Where Temple's bound loses for ¹Σ⁺, ³Σ⁺ and ³Π in BH₂⁵⁺ (line with spacings R and 2R, R = 1 bohr)

Two electrons move in the continuum around fixed nuclei: H(1), H(2) and B lie on a line in that order, with spacings R and 2R, where R = 1. In atomic units Ĥ = h₁ + h₂ + 1/r₁₂, with h = −∇²/2 − 1/r_H(1) − 1/r_H(2) − 5/r_B. Energies omit the nuclear repulsion, 1/1 + 5/2 + 5/3 ≈ 5.167. The point group is C∞v, of whose rotations about the z axis only multiples of 45° are used to sort the states. In each of the sectors ¹Σ⁺ (totally symmetric), ³Σ⁺ and ³Π (transforming like x), the levels are E₀ ≤ E₁ ≤ …, with each multiplet counted once. How is a trial function's residual spread over kinetic energy, and what does weighting it gain?

Bounds are rounded outwards (lower ones and ρ down, upper ones up), and gaps and percentages come from the printed numbers. Gaps, w and w·m are rounded up, and shares of ‖r‖² down.

Certified lower bounds on the levels of h include −13.336 (1σ), −4.314 (2σ), −3.933 (1π), −3.783 (3σ), −3.285 (4σ), −2.377 (2π) and −1.960 (3π). Their sums bound the levels of Ĥ, as the repulsion is positive. Bazley's projection, 1/r₁₂ ≥ (Q r₁₂ Q)⁻¹ with Q spanned by the pairs of 33 orbitals, restores part of it:

sector | some low configurations without repulsion | Bazley's E₀ ≥ | Bazley's E₁ ≥
¹Σ⁺ | (1σ)² −26.672, 1σ 2σ −17.650, 1σ 3σ −17.119 | −23.894 | −16.763
³Σ⁺ | 1σ 2σ −17.650, 1σ 3σ −17.119, 1σ 4σ −16.621 | −16.820 | −16.164
³Π | 1σ 1π −17.269, 1σ 2π −15.713, 1σ 3π −15.296 | −16.220 | −15.192

For a normalized ψ of K symmetrized correlated Gaussians, λ = ⟨Ĥ⟩ is an upper bound and r = (Ĥ − λ)ψ is the residual. If λ < ρ ≤ E₁, then (Ĥ − E₀)(Ĥ − ρ) ≥ 0, which gives Temple's E₀ ≥ λ − ‖r‖²/(ρ − λ). Even with half its kinetic energy, h is certified to stay above −29. So with T the electrons' kinetic energy and any s > 0, Ĥ + c ≥ (T + s)/2 for c = 58 + s/2. Dividing the product by Ĥ + c discounts the residual's short wavelengths, and gives the weighted bound E₀ ≥ λ − μ(ρ + c)/(ρ − λ) for a certified μ ≥ 2⟨r|(T + s)⁻¹|r⟩. Both norms are rounded up far enough to cover the rounding of λ.

Both norms come from m(t) = ⟨r|exp(−tT)|r⟩, in which kinetic energies above about 1/t are damped: ‖r‖² = m(0), and μ must be at least 2∫exp(−st)m(t)dt over t > 0. That integrand is convex, so trapezoids overestimate it, and any μ ≥ Σ w·m will do. The weight w is exp(−st) times the lengths of the intervals beside t, with 2/s for the unbounded one. Each sector's first table has m for several bases, and that sum for the largest, all rounded up. Its second compares some smaller bases' gaps with their error, estimated by the height δ of their λ above the best one.

¹Σ⁺ has ρ = −16.763, s = 20 and c = 68:

t | m, K = 8 | m, K = 32 | m, K = 128 | w | w·m
0 | 97.7 | 10.4 | 2.92 | 5.00×10⁻⁸ | 1.46×10⁻⁷
5×10⁻⁸ | not computed | not computed | 0.610 | 2.00×10⁻⁷ | 1.22×10⁻⁷
2×10⁻⁷ | not computed | not computed | 0.126 | 9.50×10⁻⁷ | 1.20×10⁻⁷
1×10⁻⁶ | not computed | 1.66 | 0.0104 | 4.80×10⁻⁶ | 5.00×10⁻⁸
5×10⁻⁶ | not computed | 0.504 | 0.00163 | 1.90×10⁻⁵ | 3.10×10⁻⁸
2×10⁻⁵ | 44.1 | 0.203 | 0.000586 | 9.50×10⁻⁵ | 5.57×10⁻⁸
0.0001 | 15.1 | 0.0525 | 0.000198 | 0.000480 | 9.51×10⁻⁸
0.0005 | 3.19 | 0.0103 | 6.57×10⁻⁵ | 0.00189 | 1.25×10⁻⁷
0.002 | 0.839 | 0.00265 | 1.81×10⁻⁵ | 0.00913 | 1.66×10⁻⁷
0.01 | 0.120 | 0.000503 | 2.17×10⁻⁶ | 0.0393 | 8.53×10⁻⁸
0.05 | 0.0172 | 6.69×10⁻⁵ | 1.68×10⁻⁷ | 0.0516 | 8.67×10⁻⁹

The sum is at most 1.01×10⁻⁶. With μ = 1.01×10⁻⁶ and λ = −23.69898537 the gap is 1.01×10⁻⁶·51.237/6.93598537 ≤ 0.00000747, against Temple's 2.92/6.93598537 ≤ 0.421. So E₀ ∈ [−23.69899284, −23.69898537].

K | λ | δ | ‖r‖² | μ | Temple gap/δ | weighted gap/δ
1 | −21.478 | 2.22 | 339 | 3.72 | 32 | 18
2 | −23.173 | 0.526 | 299 | 1.10 | 89 | 17
4 | −23.566 | 0.133 | 207 | 0.292 | 229 | 17
8 | −23.685 | 0.0140 | 97.7 | 0.0328 | 1008 | 17

³Σ⁺ has ρ = −16.164, s = 20 and c = 68:

t | m, K = 16 | m, K = 64 | m, K = 256 | w | w·m
0 | 52.5 | 11.2 | 2.53 | 2.00×10⁻⁷ | 5.06×10⁻⁷
2×10⁻⁷ | not computed | not computed | 0.312 | 1.00×10⁻⁶ | 3.12×10⁻⁷
1×10⁻⁶ | not computed | not computed | 0.0487 | 4.80×10⁻⁶ | 2.34×10⁻⁷
5×10⁻⁶ | not computed | 1.57 | 0.0104 | 1.90×10⁻⁵ | 1.98×10⁻⁷
2×10⁻⁵ | 22.1 | 0.678 | 0.00346 | 9.50×10⁻⁵ | 3.29×10⁻⁷
0.0001 | 7.90 | 0.205 | 0.00109 | 0.000480 | 5.24×10⁻⁷
0.0005 | 2.69 | 0.0507 | 0.000376 | 0.00189 | 7.11×10⁻⁷
0.002 | 0.950 | 0.0143 | 0.000152 | 0.00913 | 1.39×10⁻⁶
0.01 | 0.218 | 0.00275 | 4.17×10⁻⁵ | 0.0393 | 1.64×10⁻⁶
0.05 | 0.0443 | 0.000362 | 7.34×10⁻⁶ | 0.0516 | 3.79×10⁻⁷

The sum is at most 6.23×10⁻⁶. With μ = 6.23×10⁻⁶ and λ = −16.813446 the gap is 6.23×10⁻⁶·51.836/0.649446 ≤ 0.000498, against Temple's 2.53/0.649446 ≤ 3.90. So E₀ ∈ [−16.813944, −16.813446].

K | λ | δ | ‖r‖² | μ | Temple gap/δ | weighted gap/δ
2 | −16.312 | 0.501 | 185 | 0.778 | 2495 | 544
4 | −16.641 | 0.172 | 86.5 | 0.0868 | 1054 | 55
8 | −16.734 | 0.0794 | 60.4 | 0.0756 | 1335 | 87
16 | −16.792 | 0.0214 | 52.5 | 0.0317 | 3906 | 122
32 | −16.8103 | 0.00315 | 21.4 | 0.00587 | 10512 | 149

³Π has ρ = −15.192, s = 20 and c = 68 (its Gaussians also reach ³Φ, which Bazley's bound puts above −14.896):

t | m, K = 8 | m, K = 32 | m, K = 128 | w | w·m
0 | 72.3 | 12.3 | 2.94 | 1.00×10⁻⁶ | 2.94×10⁻⁶
1×10⁻⁶ | not computed | not computed | 0.121 | 5.00×10⁻⁶ | 6.05×10⁻⁷
5×10⁻⁶ | not computed | 1.83 | 0.0264 | 1.90×10⁻⁵ | 5.02×10⁻⁷
2×10⁻⁵ | 40.9 | 0.596 | 0.0110 | 9.50×10⁻⁵ | 1.05×10⁻⁶
0.0001 | 18.5 | 0.170 | 0.00448 | 0.000480 | 2.16×10⁻⁶
0.0005 | 3.68 | 0.0477 | 0.00182 | 0.00189 | 3.44×10⁻⁶
0.002 | 0.943 | 0.0158 | 0.000811 | 0.00913 | 7.41×10⁻⁶
0.01 | 0.216 | 0.00348 | 0.000220 | 0.0393 | 8.65×10⁻⁶
0.05 | 0.0379 | 0.000669 | 3.39×10⁻⁵ | 0.0516 | 1.75×10⁻⁶

The sum is at most 2.86×10⁻⁵. With μ = 2.86×10⁻⁵ and λ = −16.20812 the gap is 2.86×10⁻⁵·52.808/1.01612 ≤ 0.00149, against Temple's 2.94/1.01612 ≤ 2.90. So E₀ ∈ [−16.20961, −16.20812].

K | λ | δ | ‖r‖² | μ | Temple gap/δ | weighted gap/δ
2 | −15.676 | 0.532 | 177 | 0.795 | 687 | 163
4 | −16.068 | 0.140 | 128 | 0.231 | 1044 | 99
8 | −16.185 | 0.0231 | 72.3 | 0.0403 | 3152 | 93

At most 2.72 m(t) of ‖r‖² can lie at kinetic energies T < 1/t, so the rest lies higher. That share is shown for the largest basis, using a lower bound on its ‖r‖². The table also gives the factors by which the error and the two norms fall as K grows, and the enclosure's width relative to the ionization energy (the ion's ground energy, from a separate trial function, less this level's upper bound: −13.334 + 23.698 = 10.364 for ¹Σ⁺, −13.334 + 16.813 = 3.479 for ³Σ⁺, −13.334 + 16.208 = 2.874 for ³Π).

sector | share of ‖r‖² | K | δ falls by | μ by | ‖r‖² by | width | seconds for the largest basis
¹Σ⁺ | 1 − 2.72·0.126/2.90 ≥ 88% at T > 5000000 | 2 → 8 | 38 | 34 | 3.1 | 0.000072% | 14
³Σ⁺ | 1 − 2.72·0.0487/2.52 ≥ 94% at T > 1000000 | 8 → 32 | 25 | 13 | 2.8 | 0.014% | 47
³Π | 1 − 2.72·0.121/2.93 ≥ 88% at T > 1000000 | 2 → 8 | 23 | 20 | 2.4 | 0.052% | 23